Bounds on the spin states of a linear trimer of e_g ions with two electrons

The cluster has six orbitals and two electrons, with model parameters in eV:
- ions A and C: orbitals z² and x²−y² at ε = 0, with z² raised by 0.3; U = 2, J = 0.3
- ion B: orbitals z² and x²−y² at ε = −0.5, with z² raised by 0.3; U = 2, J = 0.3
Each atom has Σ εᵢnᵢ + U Σ nᵢ↑nᵢ↓, plus Kanamori's (U − 5J/2)nᵢnⱼ − 2J Sᵢ·Sⱼ + J(c†ᵢ↑c†ᵢ↓cⱼ↓cⱼ↑ + h.c.) for each pair of its orbitals. The hopping −t Σσ (c†ᵢσ cⱼσ + h.c.) has t = 1.4 for A(z²)–B(z²) and B(z²)–C(z²); t = 0.35 for A(x²−y²)–B(x²−y²) and B(x²−y²)–C(x²−y²).

E(S) is this finite model's lowest energy with total spin S, measured from −0.5 eV, the rounded minimum without hopping. Which spin is lowest, and how much of the Hilbert space does a proof need?

Bounds are rounded outwards (lower ones down, upper ones up). Unless stated otherwise, differences and percentages come from the printed numbers.

Write n(s) for an atom with n electrons and spin s. The atomic multiplets used below are
- A and C: 0(0) at 0; 1(1/2) at 0 and 0.3; 2(1) at 1.4; 2(0) at 1.876 and 2.724
- B: 0(0) at 0; 1(1/2) at −0.5 and −0.2; 2(1) at 0.4; 2(0) at 0.876 and 1.724

Sort the states of spin S into classes by the multiplet on each atom, merging classes that differ by a symmetry of the bond pattern. If a state's parts have lengths xₖ, then ⟨H⟩ ≥ Σ fₖxₖ² − 2Σ τₖₗxₖxₗ, where fₖ is class k's atomic energy and τₖₗ, for l < k, is the norm of the hopping between two classes. So this comparison matrix's lowest eigenvalue bounds E(S) from below. H also conserves the parity of the electron count in each of {A(z²), B(z²), C(z²)} and {A(x²−y²), B(x²−y²), C(x²−y²)}, so each parity sector can have its own matrix, and E(S) is at least the least of their bounds. Numerically a lowest state lies in (even, even) for S = 0 and (odd, odd) for S = 1. There the matrix has eight classes for S = 0 and five classes for S = 1.

class | A B C | f | τ to earlier rows, S = 0 | τ to earlier rows, S = 1 | x² at the bound, S = 0 | true weight
1 | 1(1/2) 1(1/2) 0(0) | 0 | – | no such state | 0.016 | 0.0001
2 | 1(1/2) 1(1/2) 0(0) | −0.2 + 0.5 = 0.3 | no such state | – | – | –
3 | 1(1/2) 1(1/2) 0(0) | 0.3 − 0.5 + 0.5 = 0.3 | no such state | – | – | –
4 | 1(1/2) 0(0) 1(1/2) | 0.5 | 0.495 to 1 | no such state | 0.0004 | <10⁻⁵
5 | 1(1/2) 1(1/2) 0(0) | 0.6 | – | no such state | 0.564 | 0.580
6 | 1(1/2) 0(0) 1(1/2) | 0.8 | no such state | 1.40 to 2, 0.350 to 3 | – | –
7 | 0(0) 2(1) 0(0) | 0.9 | no such state | 0.495 to 2, 1.98 to 3 | – | –
8 | 1(1/2) 0(0) 1(1/2) | 1.1 | 1.98 to 5 | no such state | 0.148 | 0.155
9 | 0(0) 2(0) 0(0) | 1.376 | 0.647 to 1, 1.07 to 5 | no such state | 0.046 | 0.040
10 | 2(1) 0(0) 0(0) | 1.9 | no such state | 1.40 to 2, 0.350 to 3 | – | –
11 | 0(0) 2(0) 0(0) | 2.224 | 0.268 to 1, 2.59 to 5 | no such state | 0.157 | 0.158
12 | 2(0) 0(0) 0(0) | 2.376 | 0.457 to 1, 0.758 to 5 | no such state | 0.015 | 0.013
13 | 2(0) 0(0) 0(0) | 3.224 | 0.189 to 1, 1.83 to 5 | no such state | 0.054 | 0.054

With their entries unrounded, the matrices' lowest eigenvalues are at least −2.772 and −1.824. Next, keep all states below a cut in f. Alone they give an upper bound. Keeping their coupling to the rest, whose own block is replaced by floors from its comparison matrix, gives a lower bound. For S = 0 the cuts keep 11 and 19 of 21 states. The last row is a verified diagonalization, and the others took 0.08 s in all.

method | E(0) | E(1)
classes by charge alone | ≥ −3.357 | ≥ −2.776
classes by multiplet | ≥ −2.772 | ≥ −1.824
classes by multiplet and parity | ≥ −2.772 | ≥ −1.824
cut at 1 eV | [−2.730, −0.914] | [−1.824, −1.633]
cut at 3 eV | [−2.730, −2.398] | [−1.824, −1.823]
all states | [−2.7294, −2.7293] | [−1.8237, −1.8236]

For S = 0 the multiplet bound in the sector shown misses the last row's upper end by 0.0427 eV, or 1.6% of |E(0)|, which measures the gain from hopping. Making the true state's couplings between classes all negative accounts for 100% of the unrounded slack; that part is interference around loops of classes. The ground state is a singlet, and the triplet is 905.6 to 905.8 meV higher. Given its upper bound, the rows down to classes by multiplet already exclude the other spin shown.

With every hopping scaled, the bound by multiplet and parity and a numerical eigenvector give these brackets.

factor | E(0) | E(1) | width/|E(0)|
0.25 | [−0.078, −0.055] | [−0.06138, −0.06137] | 42%
0.5 | [−0.863, −0.834] | [−0.62586, −0.62585] | 3.5%
1.5 | [−4.734, −4.674] | [−3.04414, −3.04413] | 1.3%
2 | [−6.713, −6.634] | [−4.27201, −4.27200] | 1.2%